Making a bootstrap see the offset charge of a circuit of four Josephson junctions on three islands

Superconducting islands 1, 2 and 3 and the ground, 0, are joined by the junctions 1–0, 1–2, 1–3 (area 0.75) and 2–0. A junction of the default area, 1, has capacitance C and Josephson energy 0.25, in units of e²/2C. A further capacitance 0.5C joins each of 1–2 and 2–3. H = 4(n − g)ᵀc⁻¹(n − g) + V, where c is the capacitance matrix in units of C, nⱼ = −i ∂/∂φⱼ counts Cooper pairs, with no cut-off, the offset charges are g = (0.5, 0, 0.25), and
  V = −0.25 cos φ₁ − 0.25 cos φ₂ − 0.1875 cos(φ₁ − φ₃) − 0.25 cos(φ₁ − φ₂).
Bound the ground energy E₀.

Bounds, including those on the charging energy, ε and the shift, are rounded outwards (lower ones down, upper ones up). Gaps and percentages come from the printed numbers.

Here c = [3.25, −1.5, −0.75; −1.5, 3, −0.5; −0.75, −0.5, 1.25], so the charging energy at g = 0 is (56n₁² + 72n₁n₂ + 96n₁n₃ + 56n₂² + 88n₂n₃ + 120n₃²)/23. With the offsets it is (112n₁² + 144n₁n₂ + 192n₁n₃ + 112n₂² + 176n₂n₃ + 240n₃² − 160n₁ − 116n₂ − 216n₃ + 67)/46. With uⱼ = exp(iφⱼ), n − g has the same commutators as n, so squares alone can't prove more than the ground energy at g = 0. But charges are integers, which makes each of these products P nonnegative:
  n₁(n₁ − 1), n₂(n₂ − 1), n₃(n₃ − 1), (n₁ + n₂)(n₁ + n₂ − 1), (n₁ + n₃)(n₁ + n₃ − 1), (n₂ + n₃)(n₂ + n₃ − 1), (n₁ − n₃)(n₁ − n₃ − 1), (n₁ − n₂)(n₁ − n₂ − 1), (n₂ − n₃)(n₂ − n₃ + 1), (n₁ + n₂ + n₃)(n₁ + n₂ + n₃ − 1)

Subtracting
  0.4n₁(n₁ − 1) + 1.4n₃(n₃ − 1) + 0.2(n₁ + n₃)(n₁ + n₃ − 1) + 0.5(n₁ + n₂ + n₃)(n₁ + n₂ + n₃ − 1)
leaves the charging energy (307n₁² + 490n₁n₂ + 638n₁n₃ + 445n₂² + 650n₂n₃ + 717n₃² − 547n₁ − 465n₂ − 597n₃ + 335)/230, which is at least 0.3923 for all real n. Its offset can only raise the energy, so E₀ ≥ 0.3923 + min ε, where ε is the local energy of any exp F under (307n₁² + 490n₁n₂ + 638n₁n₃ + 445n₂² + 650n₂n₃ + 717n₃²)/230 + V. Take
  F = 0.18 cos φ₁ + 0.11 cos φ₂ + 0.11 cos(φ₁ − φ₃) + 0.2 cos(φ₁ − φ₂)
  ∂₁F = −0.18 sin φ₁ − 0.11 sin(φ₁ − φ₃) − 0.2 sin(φ₁ − φ₂)
  ∂₂F = −0.11 sin φ₂ + 0.2 sin(φ₁ − φ₂)
  ∂₃F = 0.11 sin(φ₁ − φ₃)
  ε = (−304819 − 132800 cos φ₁ − 215640 cos φ₂ + 4752 cos φ₃ + 99468 cos 2φ₁ + 97020 cos(φ₁ + φ₂) − 13300 cos(φ₁ − φ₃) − 199020 cos(φ₁ − φ₂) + 53845 cos 2φ₂ − 29920 cos(φ₂ − φ₃) − 4752 cos(2φ₁ − φ₃) + 44640 cos(2φ₁ − φ₂) − 19360 cos(φ₁ + φ₂ − φ₃) + 19360 cos(φ₁ − φ₂ − φ₃) + 88000 cos(φ₁ − 2φ₂) + 46706 cos(2φ₁ − 2φ₃) + 29920 cos(2φ₁ − φ₂ − φ₃) + 104800 cos(2φ₁ − 2φ₂))/4600000
A sum of squares proves ε ≥ −0.18, so E₀ ≥ 0.2123. On the charge states (0, 0, 0), (0, 0, 1), (0, 1, 0), (1, −1, 0), (1, 0, 0), (2, −1, 0),
  H = [67/46, 0, −0.125, −0.125, −0.125, 0; 0, 91/46, 0, 0, −0.09375, 0; −0.125, 0, 63/46, 0, −0.125, 0; −0.125, 0, 0, 103/46, −0.125, −0.125; −0.125, −0.09375, −0.125, −0.125, 19/46, −0.125; 0, 0, 0, −0.125, −0.125, 135/46],
and the vector (0.14, 0.06, 0.14, 0.08, 1, 0.05) gives E₀ ≤ 0.357.

Level L imposes ⟨O†O⟩ ≥ 0 on products of up to L of V's exponentials, or up to L − 1 and one charge, and ⟨O†PO⟩ ≥ 0 on products of up to L − 1. The duals are checked exactly. The gap is the distance to the best upper bound, relative to the shift E₀(g) − E₀(0) ≈ 0.396.

L | free moments | lower bound without P | with P | gap | seconds
1 | 38 | −0.11 | 0.23 | 0.28 | 0.06
2 | 340 | −0.0538 | 0.3416 | 0.0028 | 8

A trial state with all |nⱼ| ≤ 9 gives E₀ ≤ 0.3427. At g = 0, the last bound without P and a similar trial state put E₀(0) in [−0.0538, −0.0534], so the shift lies in [0.3950, 0.3965].

kept at level 2 (selected cases) | lower bound | part of the full gain
no P | −0.0538 | 0%
only ⟨P⟩ ≥ 0 | 0.3107 | 92.2%
only single islands' P | 0.3067 | 91.2%
only P = n₁(n₁ − 1) | 0.1865 | 60.8%
only P = n₂(n₂ − 1) | −0.0538 | 0%
only P = n₃(n₃ − 1) | 0.1448 | 50.2%
only P = (n₁ + n₂)(n₁ + n₂ − 1) | 0.2129 | 67.5%
only P = (n₁ + n₃)(n₁ + n₃ − 1) | 0.0241 | 19.7%
only P = (n₂ + n₃)(n₂ + n₃ − 1) | 0.0183 | 18.2%
only P = (n₁ + n₂ + n₃)(n₁ + n₂ + n₃ − 1) | 0.0642 | 29.8%
everything | 0.3416 | 100%

The last optimum without P has ⟨n⟩ = g, and its least ⟨P⟩ is ⟨(n₁ + n₂)(n₁ + n₂ − 1)⟩ = −0.24, which no integer charge allows.

As the first offset varies, with the products P shifted to follow it:

g₁ | E₀, from level 2 and a trial state
0 | [0.26387, 0.26461]
0.2 | [0.5275, 0.5294]
0.4 | [0.4823, 0.4841]
0.6 | [0.23623, 0.23697]
0.8 | [0.15846, 0.15897]